A relativistic kinetic energy with a linear potential on the line

(a) A particle on the line has H = √(p² + M²) + V with M = 1/2 and V = |x| (ħ = c = 1). Enclose its lowest energy E₀.
(b) As in (a), with M = 2.

Bounds are rounded outwards (lower ones down, upper ones up). Gaps and percentages come from the rounded numbers as printed.

(a) As e^(−t|p|) preserves positivity, Barta's |p| ≥ (|p|φ)/φ holds for φ > 0. On the Poisson kernel b(b² + x²)^(−1), |p| acts as −∂/∂b. Take x > 0, since all terms are even. By Cauchy–Schwarz, √(p² + M²) ≥ k|p| + M√(1 − k²) for 0 ≤ k ≤ 1.

φ = (81/100 + x²)^(−1) gives |p| ≥ (9/10 − 10x²/9)/(81/100 + x²). With k = 4/5 and U = V + (4/5)((9/10 − 10x²/9)/(81/100 + x²)),
  (100x² + 81)(U − 8/9) = 100x³ − 1600x²/9 + 81x = 100x(x − 8/9)² + 161x/81 ≥ 0
so E₀ ≥ 8/9 + 3/10 = 107/90 > 1.188.

Upper bound. The state ψ = e^(−a²x²/2) has ⟨H⟩ ≤ √(a²/2 + 1/4) + 1/(√π·a), by concavity of the root. That is least near a = 0.990, and a = 1 gives E₀ ≤ √3/2 + 1/√π < 1.431.

So 1.188 ≤ E₀ ≤ 1.431, a gap of 29% of the height above M + min V (0.846). Numerically (uncertified) E₀ ≈ 1.3456. On the same scale the lower bound misses it by 19%, and the upper by 10%.

(b) φ = (25/64 + x²)^(−1) gives |p| ≥ (5/8 − 8x²/5)/(25/64 + x²). With k = 5/13 and U = V + (5/13)((5/8 − 8x²/5)/(25/64 + x²)),
  (64x² + 25)(U − 8/13) = 64x³ − 1024x²/13 + 25x = 64x(x − 5/8)² + 16x²/13 ≥ 0
so E₀ ≥ 8/13 + 24/13 = 32/13 > 2.461.

Upper bound. The state ψ = e^(−a²x²/2) has ⟨H⟩ ≤ √(a²/2 + 4) + 1/(√π·a), by concavity of the root. That is least near a = 1.36, and a = 3/2 gives E₀ ≤ √82/4 + 2/(3√π) < 2.640.

So 2.461 ≤ E₀ ≤ 2.640, a gap of 29% of the height above M + min V (0.611). Numerically (uncertified) E₀ ≈ 2.6112. On the same scale the lower bound misses it by 25%, and the upper by 4.7%.